Temple and Lehmann bounds for a well behind a barrier in the s wave

In the continuum in three dimensions, H = −∇² + V(r) (ħ = 1, mass ½), with V(r) = 10(r − 3)e^(−r). Bound the lowest level E with ℓ = 0, using N-term polynomials in r times r e^(−2r) or in r² times r e^(−1.75r²) as reduced radial functions. Errors are relative to the binding energy.

Bounds are rounded outwards (lower ones down, upper ones up), and Temple's parameter ρ is rounded down. Errors and the gap come from the printed numbers.

Temple's bound, E ≥ ⟨H⟩ − σ²/(ρ − ⟨H⟩) with σ² = ⟨H²⟩ − ⟨H⟩², follows from (H − E)(H − ρ) ≥ 0. It needs a ρ above ⟨H⟩ and no higher than the rest of this sector's spectrum. Interval arithmetic shows V ≥ −0.452 − 0.118459/sinh²(1.1r) − 21.143661 sech²(1.1r). That Pöschl–Teller potential, a constant plus α²s(s − 1)/sinh²(αr) − α²b(b + 1) sech²(αr) with α = 1.1, s = 0.89 and b = 3.71, adds −α²(b − s − 2n)² to that constant for n nodes. It therefore has its second level at −0.452 − (1.1·0.82)² ≈ −1.266, so take ρ = −1.3. For reference, node counting gives −8.800598 < E < −8.800597. The tables give the N-term Ritz upper bound, that state's variance and Temple bound, and Lehmann's lower bound. Brackets give errors from the middle of the node count's interval.

For u = r e^(−2r), Hu/u = 4/r − 4 − 30e^(−r) + 10r e^(−r). ⟨1/r⟩ = 2, ⟨e^(−r)⟩ = 0.512 and ⟨r e^(−r)⟩ = 0.3072, so ⟨H⟩ ≈ −8.28800. The square is 16/r² − 32/r + 16 − 240e^(−r)/r + 320e^(−r) − 80r e^(−r) + 900e^(−2r) − 600r e^(−2r) + 100r²e^(−2r), so ⟨H²⟩ ≈ 128.00 − 64.00 + 16.00 − 307.20 + 163.84 − 24.58 + 266.67 − 88.89 + 9.88 ≈ 99.72 and σ² ≈ 31.03. Temple subtracts 31.03/6.988 ≈ 4.440.
With u normalized and ru added, the matrices of 1, H and H² are S ≈ [[1, 0.75], [0.75, 0.75]], H ≈ [[−8.288, −5.7584], [−5.7584, −3.9152]] and G ≈ [[99.7183, 35.4757], [35.4757, 40.0758]]. From the unrounded entries, Ritz's equation is λ² + 7.96587λ − 3.78663 ≈ 0. Lehmann's bound, the best Temple bound in the span, is the root below ρ of det(G − ρH − λ(H − ρS)), here λ² − 102.031λ − 997.246 ≈ 0.
N | Ritz | its σ² | its Temple bound | Lehmann
1 | −8.28 (5.9%) | 31.0 | −12.73 (45%) | −12.73 (45%)
2 | −8.41 (4.4%) | 52.4 | −15.78 (79%) | −8.99 (2.2%)
3 | −8.60 (2.3%) | 19.3 | −11.25 (28%) | −8.96 (1.8%)
4 | −8.757 (0.50%) | 2.48 | −9.09 (3.3%) | −8.845 (0.50%)
6 | −8.7992 (0.016%) | 0.702 | −8.893 (1.0%) | −8.819 (0.21%)
8 | −8.79989 (0.0080%) | 0.277 | −8.837 (0.41%) | −8.8044 (0.043%)
At N = 8 (90 ms), the Ritz state's innermost 1% of probability carries 87% of σ², and its outermost 1% carries 2%. The node count's ρ = −0.91 would take Lehmann's bound to −8.8029 (0.026%).

For u = r e^(−1.75r²), Hu/u = 10.5 − 12.25r² − 30e^(−r) + 10r e^(−r). ⟨r²⟩ = 3/7 ≈ 0.4285714, ⟨e^(−r)⟩ ≈ 0.5643594 and ⟨r e^(−r)⟩ ≈ 0.3060384, so ⟨H⟩ ≈ −8.62040. The square is 110.25 − 257.25r² + 150.0625r⁴ − 630e^(−r) + 210r e^(−r) + 735r²e^(−r) − 245r³e^(−r) + 900e^(−2r) − 600r e^(−2r) + 100r²e^(−2r), so ⟨H²⟩ ≈ 110.2500 − 110.2500 + 45.9375 − 355.5465 + 64.2681 + 145.6392 − 35.9102 + 303.4936 − 98.9089 + 9.7421 ≈ 78.715 and σ² ≈ 4.404. Temple subtracts 4.404/7.320 ≈ 0.6016.
Adding r²u gives S ≈ [[1, 0.428571], [0.428571, 0.306122]], H ≈ [[−8.6204, −3.72874], [−3.72874, −1.35525]] and G ≈ [[78.715, 34.9059], [34.9059, 18.1927]]. From the unrounded entries, Ritz's equation is λ² + 6.51773λ − 18.1355 ≈ 0. Lehmann's is λ² + 1.88820λ − 67.4166 ≈ 0.
N | Ritz | its σ² | its Temple bound | Lehmann
1 | −8.62 (2.1%) | 4.40 | −9.23 (4.9%) | −9.23 (4.9%)
2 | −8.62 (2.1%) | 4.44 | −9.23 (4.9%) | −9.21 (4.7%)
3 | −8.781 (0.22%) | 1.06 | −8.93 (1.5%) | −8.92 (1.4%)
4 | −8.783 (0.20%) | 0.945 | −8.91 (1.2%) | −8.896 (1.1%)
6 | −8.7970 (0.041%) | 0.325 | −8.841 (0.46%) | −8.837 (0.41%)
8 | −8.7994 (0.014%) | 0.151 | −8.820 (0.22%) | −8.819 (0.21%)
At N = 8 (1.1 s), the Ritz state's innermost 1% of probability carries 38% of σ², and its outermost 1% carries 6%.

With ρ = −1.3, the tables give at best −8.8044 ≤ E ≤ −8.79989, a gap of 0.051%.